Error bounds on the kinetic energy of PH₂Cl

PH₂Cl has the mirror plane yz, with z pointing from P to Cl and the PH₂ bisector tilted by ω from −z towards +y. It has P–H = 1.43 Å, P–Cl = 2.10 Å, ∠HPH = 92° and ω = 80°. Ĥ is the Coulomb Hamiltonian of 14 electrons (20 more are frozen) in 10 orbitals: 9a′² 10a′² 3a″² 11a′² 12a′² 4a″² 13a′² of Hartree–Fock (RHF) in cc-pVDZ, and the 3 virtual combinations closest to the STO-3G space. Its rounded integrals define a finite-basis problem, not the continuum one. Energies are in mEh, with totals counted from E(RHF) = −801.414 Eh. The Fock levels are 9a′ −1103 (85% on Cl), 10a′ −843 (56% on P), 3a″ −563 (46% on H), 11a′ −546 (56% on Cl), 12a′ −487 (78% on Cl), 4a″ −449 (84% on Cl), 13a′ −389 (58% on P), 14a′ 219 (69% on P), 5a″ 358 (58% on P) and 15a′ 456 (51% on P). Percentages are uncertified weights of orbitals on sets of like atoms and, below, of vectors in excitations i → a of the RHF determinant (only the largest are listed).

ψ is the lowest of 2528 ¹A′ states (in Cs), and A is the kinetic energy, ½Σp² over the 14 active electrons (in Eh). Operators are projected on these states. Enclose ⟨A⟩ in ψ from the means E, a and standard deviations σ, Δ of Ĥ, A in trial states φ: configuration interaction truncated by excitation rank. A sharp floor under the second level may be used. Bounds are rounded outwards. Widths are taken from the printed bounds; other table entries, intermediate steps and diagnostics use unrounded values.

As an exception, ratios quoted in the text come from the printed numbers. Bounds on sin θ and the margin after ± are rounded up, and the worst-case cos θ down.

The one-electron matrix of A has the rounded eigenvalues 0.72, 0.76, 1.64, 1.88, 2.12, 2.23, 2.7, 2.88, 2.97, 3.8. Filling the unrounded ones from either end with 7 pairs gives A₋ = 24.1 ≤ A ≤ A₊ = 37.2. Shell by shell, RHF gives 2×2.745 (9a′) + 2×1.819 (10a′) + 2×1.173 (3a″) + 2×1.835 (11a′) + 2×2.018 (12a′) + 2×2.066 (4a″) + 2×1.788 (13a′) ≈ 26.89. The determinant's Δ² = 2×0.779² (10a′ → 15a′) + 2×0.534² (3a″ → 5a″) + 2×0.439² (4a″ → 5a″) + 2×0.402² (9a′ → 14a′) + 2×0.396² (11a′ → 15a′) + 2×0.291² (11a′ → 14a′) + … ≈ 1.86², and its σ² = 250² is 8.3% 3a″² → 5a″², 7.8% 10a′ 3a″ → 5a″ 15a′ and 7.1% 11a′² → 14a′². The second ¹A′ level (87% 13a′ → 14a′), rounded down, is β = 253. A verified Cholesky factorization of Ĥ − β plus a rank-one term proves that only ψ lies below it (this step needs the whole matrix, and is not timed below).

Write ψ = φ cos θ + χ sin θ, with χ ⊥ φ. Any admixture of levels above β adds to the spread of φ's energy, so (Temple, Eckart) tan θ ≤ σ/(β − E), which for CISD is 57.71/(253 + 47.0): at worst, sin θ = 0.189 and cos θ = 0.9819. If B ⪰ 0 has mean b in φ, Cauchy–Schwarz gives ⟨B⟩ ≥ ⟨ψ|B|φ⟩²/b ≥ (b cos θ − Δ sin θ)²/b for a positive bracket (Weinhold). Here a = 26.97 and Δ = 1.771. For B = A − 24.1 the bracket is 2.87×0.9819 − 1.771×0.189 = 2.48, so ⟨A⟩ ≥ 24.1 + 2.48²/2.87 ≈ 26.2. For B = 37.2 − A the bracket is 10.23×0.9819 − 1.771×0.189 = 9.71, so ⟨A⟩ ≤ 37.2 − 9.71²/10.23 ≈ 28.0. Without Δ, the bound a ± (A₊ − A₋) sin θ = 26.97 ± 2.48 is 2.8 times as wide.

The same steps for each trial state, with the milliseconds taken to find it, give:
φ | dimension | ms | E | σ | a | Δ | sin θ ≤ | lower | upper
RHF | 1 | <0.1 | 0.0 | 250 | 26.89 | 1.86 | 0.703 | 24.2 | 33.7
CISD | 136 | 2 | −47.0 | 57.7 | 26.97 | 1.77 | 0.189 | 26.2 | 28.0
CISDT | 604 | 31 | −47.3 | 52.6 | 26.97 | 1.77 | 0.173 | 26.3 | 27.9
CISDTQ | 1528 | 520 | −48.4 | 6.79 | 26.98 | 1.77 | 0.0226 | 26.90 | 27.07
CISDTQ5 | 2268 | 2100 | −48.4 | 4.85 | 26.98 | 1.77 | 0.0161 | 26.92 | 27.05

The RHF value, 26.888, is first excluded by CISDTQ, and CISDTQ5 proves that correlation in this space raises ⟨A⟩ by 0.03 to 0.17 Eh. The width at CISDTQ5 is 141% of 0.0924, the distance from RHF's 26.8885 to the uncertified true 26.9809.

Diagonalization (uncertified) gives E₀ = −48.41 and ⟨A⟩ = 26.981, and locates the slack. For some of the trial states, the table compares the bound on sin θ that an exact E₀ would allow with the true value, and then shows what the error χ is made of and how much it changes ⟨A⟩:
φ | E − E₀ | Eckart's √((E − E₀)/(β − E₀)) | true sin θ | χ | cosine of χ and (A − a)φ | linear term, sin 2θ ⟨χ, Aφ⟩ | ⟨A⟩ − a
CISD | 1.4 | 0.069 | 0.026 | 70% quadruples | 0.035 | 0.0033 | 0.0065
CISDT | 1.1 | 0.062 | 0.022 | 94% quadruples | 0.066 | 0.0053 | 0.0078
CISDTQ | 0.013 | 0.0067 | 0.0020 | 54% 5-fold excitations | 0.0077 | 5.4×10⁻⁵ | 8.3×10⁻⁵
CISDTQ5 | 0.0063 | 0.0046 | 0.0013 | 99% 6-fold excitations | 0.015 | 6.8×10⁻⁵ | 8.2×10⁻⁵

At CISDT, the bound on sin θ is 7.9 times the truth: it allows for an error only 301 above E₀, while the root-mean-square excitation is 2340. For CISDT, (A − a)φ is 89% singles and χ mainly quadruples, and taking the two as parallel overstates the linear term 15-fold.

With CISDTQ5's sin θ ≤ 0.0161, other observables are bounded too:
observable | range | RHF | a | Δ | lower | upper
occupation of 14a′, the number of electrons in that orbital | [0, 2] | 0 | 0.028 | 0.227 | 0.021 | 0.036
dipole moment μ_y, Σqy over all charges q, about the centre of nuclear charge (in D) | [−20.1, 15.7] | 0.85 | 0.81 | 3.99 | 0.68 | 0.95

Varying P–Cl, with new orbitals, CISDTQ5 gives:
P–Cl | β − E | σ | sin θ ≤ | range | a | Δ | lower | upper
1.80 Å | 416 | 3.68 | 0.00884 | [25.1, 39.5] | 27.811 | 1.88 | 27.777 | 27.846
2.10 Å | 301 | 4.85 | 0.0161 | [24.1, 37.2] | 26.98 | 1.77 | 26.92 | 27.05
2.50 Å | 190 | 6.45 | 0.0339 | [23.5, 35.6] | 26.49 | 1.65 | 26.37 | 26.62
2.80 Å | 133 | 7.55 | 0.0566 | [23.4, 35.1] | 26.33 | 1.59 | 26.13 | 26.54
3.40 Å | 71 | 9.58 | 0.134 | [23.3, 34.5] | 26.23 | 1.53 | 25.79 | 26.79

So ⟨A⟩ falls at each step up to 2.50 Å.